Lower bounds from smaller clusters, for charges (+3, +3, −2, −4) of masses (5, 1, 1, 1)

Four point charges move in continuous three-dimensional space, with H = Σ pᵢ²/2mᵢ + Σᵢ<ⱼ qᵢqⱼ/rᵢⱼ and ħ = 1. Particles 1 to 4 have charges +3, +3, −2, −4 and masses 5, 1, 1, 1. E is the bottom of the spectrum, at zero total momentum. Labels such as 13 name groups of particles. Bound E by splitting H.

Bounds are rounded outwards (lower ones down, upper ones up). Gaps, and percentages of them, come from the printed numbers.

If H is split into pieces, E is at least the sum of their ground energies. An attraction −g/r with kinetic energy νk²/2, where the momentum k is conjugate to the separation, has the ground energy −g²/(2ν). An isolated pair has ν = 1/mᵢ + 1/mⱼ:
attracting pairs | g | ν | energy alone
13 | 6 | 1.2 | −15
14 | 12 | 1.2 | −60
23 | 6 | 2 | −9
24 | 12 | 2 | −36

Drop the repulsions (12, 34) and divide each particle's kinetic energy equally among its attractions. Rounded down, the pairs get ν₁₃ = ν₁₄ = 0.6; ν₂₃ = ν₂₄ = 1, so E ≥ −½[36/0.6 + 144/0.6 + 36/1 + 144/1] = −240.00. Better, particle 1 gives 0.31 to 13 and 0.69 to 14; 2 gives all to 24; 3 gives 0.47 to 13 and 0.53 to 23; 4 gives 0.93 to 14 and 0.07 to 24. Then ν₁₃ = 0.532; ν₁₄ = 1.068; ν₂₃ = 0.53; ν₂₄ = 1.07, and E ≥ −½[36/0.532 + 144/1.068 + 36/0.53 + 144/1.07] ≥ −202.51.

At zero total momentum p₁ can be eliminated, and any combination Σcₙpₙ with cⱼ − cᵢ = 1 (and c₁ = 0) is conjugate to the separation of i and j. A semidefinite program picks
k₁₃ = 0.218p₂ + p₃ + 0.091p₄, ν₁₃ = 0.812
k₁₄ = 0.432p₂ + 0.211p₃ + p₄, ν₁₄ = 1.067
k₂₃ = −0.432p₂ + 0.568p₃ − 0.069p₄, ν₂₃ = 0.952
k₂₄ = −0.719p₂ − 0.146p₃ + 0.281p₄, ν₂₄ = 1.516
To three decimals, Σνk² is 1.199p₂² + 1.199p₃² + 1.198p₄² + 0.4p₂·p₃ + 0.398p₂·p₄ + 0.399p₃·p₄, and twice the kinetic energy is 1.2p₂² + 1.2p₃² + 1.2p₄² + 0.4p₂·p₃ + 0.4p₂·p₄ + 0.4p₃·p₄. Unrounded, the latter minus the former is positive semidefinite. So E ≥ −½[36/0.812 + 144/1.067 + 36/0.952 + 144/1.516] ≥ −156.05.

A triple can also keep part of a repulsion. Each takes a positive part of the kinetic form, which fixes its three ν (rounded here, with their shares of the isolated values; the rest of each is spent in triples that lack that pair). Its energy is at least inf (hφ)/φ for its Hamiltonian h and any φ > 0 (Barta). Here log φ is a polynomial of 255 terms in compactified distances, and Bernstein expansions verify the infimum. With optimized shares:
134: potential −6/r₁₃ − 4.08/r₁₄ + 5.36/r₃₄, with ν₁₃ = 0.8188 (68%), ν₁₄ = 0.3965 (33%), ν₃₄ = 0.5798 (29%). Its pair 13 alone would have −21.98, and the triple is above −22.207.
234: potential −6/r₂₃ − 2.28/r₂₄ + 2.64/r₃₄, with ν₂₃ = 1.6122 (81%), ν₂₄ = 0.5877 (29%), ν₃₄ = 0.3427 (17%). Its pair 23 alone would have −11.16, and the triple is above −11.265.
124: potential −7.92/r₁₄ − 9.72/r₂₄ + 9/r₁₂, with ν₁₄ = 0.8020 (67%), ν₂₄ = 1.3337 (67%), ν₁₂ = 0.3385 (28%). Its pair 14 alone would have −39.11, and the triple is above −41.397.
No attraction goes to 123. So E ≥ −22.207 − 11.265 − 41.397 ≥ −74.87.

From above, 200 correlated Gaussians give E ≤ −71.25, in ball arithmetic. Relative to that energy:
pieces | E ≥ | gap | seconds
pairs, equal shares | −240.00 | 237% | –
pairs, tuned shares | −202.51 | 184% | –
pairs, mixed momenta | −156.05 | 119% | 0.03
triples | −74.87 | 5.1% | 80
Thus −74.87 ≤ E ≤ −71.25, from the row for triples. Triples close 96% of the gap that pairs leave.

The rest is uncertified. The triples' own trial energies add up to −74.39, so up to about 13% of their gap comes from bounding them, and the rest from the splitting. With the repulsions dropped, the best triples would give about −152. In the Gaussian state the repulsion is 24.2 (12) and 16.3 (34), or 48% of the pairs' gap of 84.80. Each triple's mean in that state exceeds its bound. The last column is the loss, relative to |E|, of the best splitting without that triple and its copies.
triple | mean | excess, over all copies | loss without it
134 | −20.704 | 1.503 | 15%
234 | −10.318 | 0.947 | 7.9%
124 | −40.234 | 1.163 | 51%

The relaxations' optimal ⟨1/r⟩, beside the Gaussian state's:
pairs | coupling | pairs' optimum | triples' optimum | Gaussians
12 | +9 | dropped | 2.8 | 2.69
13 | −6 | 7.39 | 3.2 | 2.22
14 | −12 | 11.2 | 9.0 | 9.61
23 | −6 | 6.30 | 3.3 | 2.84
24 | −12 | 7.92 | 3.7 | 3.11
34 | +8 | dropped | 2.2 | 2.04